Ground-space overlaps and the gap of a qutrit chain with a matrix-product ground state

On an infinite chain with the states |0⟩, |1⟩, |2⟩, Ω has amplitudes ⋯A(s₁)A(s₂)⋯, where
A(0) = [[1,1], [0,1]]
A(1) = [[1,0], [1,1]]
A(2) = [[1,0], [−1,1]]
In H = Σhᵢ, each h projects 2 adjacent sites on the kernel of their density matrix in Ω. Bound the bulk gap Δ.

All bounds are rounded outwards (lower ones down, upper ones up). Percentages come from the printed bounds.

The entries of A(s₁)A(s₂) give the 2-site states that occur in Ω:
(1,1): |00⟩ + 2|01⟩ + |10⟩ + |11⟩ + |12⟩ + |20⟩ + |21⟩ + |22⟩
(1,2): 2|00⟩ + |01⟩ + |02⟩ + |10⟩ + |20⟩
(2,1): |01⟩ − |02⟩ + |10⟩ + 2|11⟩ − |20⟩ − 2|22⟩
(2,2): |00⟩ + |01⟩ + |02⟩ + 2|10⟩ + |11⟩ + |12⟩ + |21⟩ + |22⟩
They span 4 of 9 dimensions. Products of length 2 span all 2×2 matrices and 3 sites have exactly 4 zero-energy states. So on any longer stretch those differ only by their end indices, and Ω is the infinite chain's only one.

Lower bounds. Let εₘ be the least nonzero level of m consecutive terms with open ends. Terms more than 1 apart commute, so their products are ≥ 0, and ‖h‖ ≤ 1. Squaring the block and adding its translates, as Knabe did, then gives Δ ≥ (mεₘ − 1)/(m − 1), which no length below makes positive. A semidefinite program also finds a γ for which H² − γH splits into positive m-term pieces and positive distant products, so Δ ≥ γ.
m | largest matrix | εₘ ≥ | unknowns in the program | γ | seconds
2 | 27 | 0.1374 | 15 | fails (≈ −0.57) | 0.01
3 | 81 | 0.0844 | 276 | fails (≈ −0.071) | 0.1
4 | 243 | 0.0619 | 3003 | 0.00528 | 8
5 | 729 | 0.0492 | – | not run | 0.4

The transfer map E(X) = ΣA(s)XA(s)ᵀ is [[3,1,1,1], [0,3,0,1], [0,0,3,1], [2,0,0,3]] on X₁₁,X₁₂,X₂₁,X₂₂. From (x − 3)(x − 5)(x² − 4x + 5) = 0 its top eigenvalue is λ = 5, with left eigenvector L = [[2,1], [1,2]] and right R = [[2,1], [1,2]]. The next in modulus is 3, so the correlation length is 1.96.

Inner products of n-site ground states are entries of Eⁿ:
E²: [[11,6,6,8], [2,9,0,6], [2,0,9,6], [12,2,2,11]]
E³: [[49,29,29,47], [18,29,2,29], [18,2,29,29], [58,18,18,49]]
E⁴: [[241,136,136,248], [112,105,24,136], [112,24,105,136], [272,112,112,241]]
E⁵: [[1219,649,649,1257], [608,427,184,649], [608,184,427,649], [1298,608,608,1219]]
They fix δ = ‖G_XY G_YZ − G_XYZ‖, where G projects on the zero-energy states of adjacent stretches X, Y, Z. Following Fannes, Nachtergaele and Werner, cover the chain by blocks XY of m terms, s = |X| = |Z| sites apart. Each is at least εₘ(1 − G), and those projectors add up to an operator with gap at least 1 − 2δ. Averaging over the s placements gives Δ ≥ (s/m)εₘ(1 − 2δ):
2+1+2 sites: δ ≤ 0.862, no bound
2+2+2 sites: δ ≤ 0.609, no bound
3+2+3 sites: δ ≤ 0.635, no bound
3+3+3 sites: δ ≤ 0.419, Δ ≥ (3/5)·0.0492·0.162 ≥ 0.00478
Nachtergaele's martingale method instead sorts an excitation by the leftmost site Z at which it leaves the ground space. If YZ has n sites and m terms, X is infinite and δ√n < 1, then Δ ≥ εₘ(1 − δ√n)²/m:
∞+2+1 sites: δ ≤ 0.566, δ√3 ≤ 0.981, Δ ≥ 0.1374·0.019²/2 ≥ 0.0000248
∞+3+1 sites: δ ≤ 0.362, δ√4 ≤ 0.724, Δ ≥ 0.0844·0.276²/3 ≥ 0.00214
∞+4+1 sites: δ ≤ 0.22, δ√5 ≤ 0.492, Δ ≥ 0.0619·0.508²/4 ≥ 0.00399
∞+5+1 sites: δ ≤ 0.129, δ√6 ≤ 0.316, Δ ≥ 0.0492·0.684²/5 ≥ 0.00460

One site has density matrix [[22,19,9], [19,22,6], [9,6,6]]/50. A single mode Σₓe^(ikx)(Oₓ − ⟨O⟩)Ω is orthogonal to Ω, so Δ is at most its energy f/S, where f and S are the Fourier sums over all x of ⟨O₀†HOₓ⟩ and of the connected Cₓ = ⟨O₀†Oₓ⟩. Cₓ and S come from unrounded values:
O | ⟨O⟩ | C₀, C₁, C₂ | f | k | S | Δ ≤
|0⟩⟨0| | 11/25 | 154/625, −16/625, −8/625 | 966/3875 − (452/3875) cos k | π/3 | 0.2454 | 0.779
|0⟩⟨1| | 19/50 | 739/2500, 189/2500, 107/2500 | 934/3875 − (472/3875) cos k | 0 | 397/625 | 0.188
|0⟩⟨2| | 9/50 | 219/2500, −11/2500, 3/2500 | 2/25 − (104/3875) cos k | 0 | 57/625 | 0.583
|1⟩⟨0| | 19/50 | 739/2500, 189/2500, 107/2500 | 0.272 + (13/1550) cos k | 0 | 397/625 | 0.442
|1⟩⟨1| | 11/25 | 154/625, −16/625, 0 | 0.2275 − 0.08394 cos k | 0 | 138/625 | 0.651
|1⟩⟨2| | 3/25 | 66/625, 16/625, 2/125 | 7/62 − 0.00652 cos k | 0 | 152/625 | 0.438
|2⟩⟨0| | 9/50 | 0.408, −11/2500, 3/2500 | 0.51703 − 0.13045 cos k | 0 | 257/625 | 0.941
|2⟩⟨1| | 3/25 | 266/625, 16/625, 2/125 | 0.4314 − 0.1376 cos k | 0 | 352/625 | 0.522
|2⟩⟨2| | 3/25 | 66/625, 16/625, 8/625 | 171/1550 − (33/3100) cos k | 0 | 122/625 | 0.511
Optimizing a plane wave of one tensor that replaces the A's on 1, 2, 3, 4, 5 sites (8, 24, 72, 216, 648 parameters, 2 s) gives Δ ≤ 0.0291, 0.0256, 0.0248, 0.0246, 0.0246 at k = 0.

So 0.00528 ≤ Δ ≤ 0.0246, a width of 79% of the upper bound. Overlapping blocks reach 19% of the upper bound, and the martingale method 19%.